Error bounds on the dipole moment μ_z of HBeBr

HBeBr is linear, in the order H–Be–Br along z. It has Be–H = 1.32 Å and Be–Br = 1.97 Å. Ĥ is the Coulomb Hamiltonian of 10 electrons (30 more are frozen) in 9 orbitals: 8σ² 9σ² 10σ² 4π⁴ of Hartree–Fock (RHF) in cc-pVDZ, and the 4 virtual combinations closest to the ANO-RCC-MB space. Its rounded integrals define a finite-basis problem, not the continuum one. Energies are in mEh, with totals counted from E(RHF) = −2587.669 Eh. The Fock levels are 8σ −1006 (84% on Br), 9σ −514 (64% on Br), 10σ −476, 4π −431 (93% on Br), 5π 124 (93% on Be), 11σ 240 (68% on Be) and 12σ 691 (54% on Be). Percentages are uncertified weights of orbitals on atoms and, below, of vectors in excitations i → a of the RHF determinant (only the largest are listed).

ψ is the lowest of 1436 ¹A₁ states (in C₂v), and A is the dipole moment μ_z, Σqz over all charges q, about the centre of nuclear charge (in D). Operators are projected on these states. Atomic orbitals are the valence ANO-RCC-MB functions, projected on the active orbitals and Löwdin-orthogonalized. Enclose ⟨A⟩ in ψ from the means E, a and standard deviations σ, Δ of Ĥ, A in trial states φ: configuration interaction truncated by excitation rank. A sharp floor under the second level may be used. Bounds are rounded outwards. Widths are taken from the printed bounds; other table entries, intermediate steps and diagnostics use unrounded values.

As an exception, ratios quoted in the text come from the printed numbers. Bounds on sin θ and the margin after ± are rounded up, and the worst-case cos θ down.

The one-electron matrix of A has the rounded eigenvalues −4.23, −1.24 (×2), 0.71, 5.19, 8.33 (×2), 10.89, 14.8, and the frozen electrons add −21.31. Filling the unrounded ones from either end with 5 pairs gives A₋ = −23 ≤ A ≤ A₊ = 73.8. Shell by shell, RHF gives −21.312 (frozen electrons) − 2×0.679 (8σ) + 2×2.935 (9σ) + 2×9.625 (10σ) − 4×0.774 (4π) ≈ −0.65. The determinant's Δ² = 2×2.97² (10σ → 11σ) + 4×2.06² (4π → 5π) + 2×1.59² (9σ → 11σ) + 2×1.51² (9σ → 12σ) + … ≈ 6.69², and its σ² = 189² is 17% 10σ² → 12σ², 14% 9σ 10σ → 11σ 12σ and 8.7% 9σ 4π → 5π 11σ. The second ¹A₁ level (92% 4π → 5π), rounded down, is β = 257. A verified Cholesky factorization of Ĥ − β plus a rank-one term proves that only ψ lies below it (this step needs the whole matrix, and is not timed below).

Write ψ = φ cos θ + χ sin θ, with χ ⊥ φ. Any admixture of levels above β adds to the spread of φ's energy, so (Temple, Eckart) tan θ ≤ σ/(β − E), which for CISD is 47.39/(257 + 28.7): at worst, sin θ = 0.1637 and cos θ = 0.9865. If B ⪰ 0 has mean b in φ, Cauchy–Schwarz gives ⟨B⟩ ≥ ⟨ψ|B|φ⟩²/b ≥ (b cos θ − Δ sin θ)²/b for a positive bracket (Weinhold). Here a = −0.21 and Δ = 6.321. For B = A + 23 the bracket is 22.79×0.9865 − 6.321×0.1637 = 21.45, so ⟨A⟩ ≥ −23 + 21.45²/22.79 ≈ −2.9. For B = 73.8 − A the bracket is 74.01×0.9865 − 6.321×0.1637 = 71.98, so ⟨A⟩ ≤ 73.8 − 71.98²/74.01 ≈ 3.8. Without Δ, the bound a ± (A₊ − A₋) sin θ = −0.21 ± 15.9 is 4.7 times as wide.

The same steps for each trial state, with the milliseconds taken to find it, give:
φ | dimension | ms | E | σ | a | Δ | sin θ ≤ | lower | upper
RHF | 1 | <0.1 | 0.0 | 189 | −0.65 | 6.69 | 0.592 | −14.2 | 31.6
CISD | 78 | 0.5 | −28.7 | 47.4 | −0.21 | 6.32 | 0.164 | −2.9 | 3.8
CISDT | 298 | 4 | −29.5 | 30.6 | −0.24 | 6.24 | 0.107 | −1.8 | 2.0
CISDTQ | 751 | 41 | −29.9 | 7.27 | −0.22 | 6.23 | 0.0254 | −0.56 | 0.14
CISDTQ5 | 1163 | 170 | −29.9 | 1.78 | −0.22 | 6.23 | 0.00621 | −0.31 | −0.14
CISDTQ56 | 1380 | 270 | −29.9 | 0.607 | −0.224 | 6.23 | 0.00212 | −0.251 | −0.197

The RHF value, −0.6485, is first excluded by CISDTQ, and CISDTQ56 proves that correlation in this space raises ⟨A⟩ by 0.397 to 0.452 D. ⟨A⟩ is negative, as CISDTQ5 is the first to prove, so that the Br end is the negative one. The width at CISDTQ56 is 13% of 0.425, the distance from RHF's −0.649 to the uncertified true −0.224.

Diagonalization (uncertified) gives E₀ = −29.88 and ⟨A⟩ = −0.2242, and locates the slack. For some of the trial states, the table compares the bound on sin θ that an exact E₀ would allow with the true value, and then shows what the error χ is made of and how much it changes ⟨A⟩:
φ | E − E₀ | Eckart's √((E − E₀)/(β − E₀)) | true sin θ | χ | unsigned cosine of χ and (A − a)φ | linear term, sin 2θ ⟨χ, Aφ⟩ | ⟨A⟩ − a
CISD | 1.2 | 0.064 | 0.028 | 65% triples | 0.050 | −0.018 | −0.012
CISDT | 0.40 | 0.038 | 0.014 | 92% quadruples | 0.087 | 0.015 | 0.016
CISDTQ | 0.016 | 0.0075 | 0.0023 | 90% 5-fold excitations | 0.0082 | −0.00023 | −0.00013
CISDTQ5 | 0.00086 | 0.0018 | 0.00049 | 90% 6-fold excitations | 0.018 | 0.00011 | 0.00011
CISDTQ56 | 7.9×10⁻⁵ | 0.00053 | 0.00013 | 96% 7-fold excitations | 0.0027 | 4.5×10⁻⁶ | 4.9×10⁻⁶

At CISDT, the bound on sin θ is 7.6 times the truth: it allows for an error only 287 above E₀, while the root-mean-square excitation is 2240. For CISDT, (A − a)φ is 95% singles and χ mainly quadruples, and taking the two as parallel overstates the linear term 11-fold.

With CISDTQ56's sin θ ≤ 0.00212, other observables are bounded too:
observable | range | RHF | a | Δ | lower | upper
electric field gradient at Br, Σq(3z² − r²)/r⁵ over all other charges q, about that nucleus (in a.u.) | [−23.6, 19.6] | 1.757 | 1.506 | 8.54 | 1.469 | 1.542
H–Be spin correlation, the scalar product of the valence spins on the two atoms | [−1.5, 0.75] | −0.3691 | −0.4421 | 0.474 | −0.4441 | −0.4400

Varying Be–H, with new orbitals, CISDTQ56 gives:
Be–H | β − E | σ | sin θ ≤ | range | a | Δ | lower | upper
1.10 Å | 287 | 0.502 | 0.00175 | [−21.9, 72.5] | −0.537 | 5.94 | −0.559 | −0.516
1.32 Å | 287 | 0.607 | 0.00212 | [−23, 73.8] | −0.224 | 6.23 | −0.251 | −0.197
1.50 Å | 286 | 0.720 | 0.00252 | [−23.8, 75.1] | 0.078 | 6.45 | 0.045 | 0.112
1.80 Å | 281 | 0.951 | 0.00339 | [−25, 78] | 0.619 | 6.78 | 0.572 | 0.666
2.10 Å | 276 | 1.23 | 0.00444 | [−27, 80] | 1.10 | 7.03 | 1.03 | 1.17

So ⟨A⟩ rises at each step from 1.10 Å to 2.10 Å, and it has opposite signs at 1.32 Å and 1.50 Å.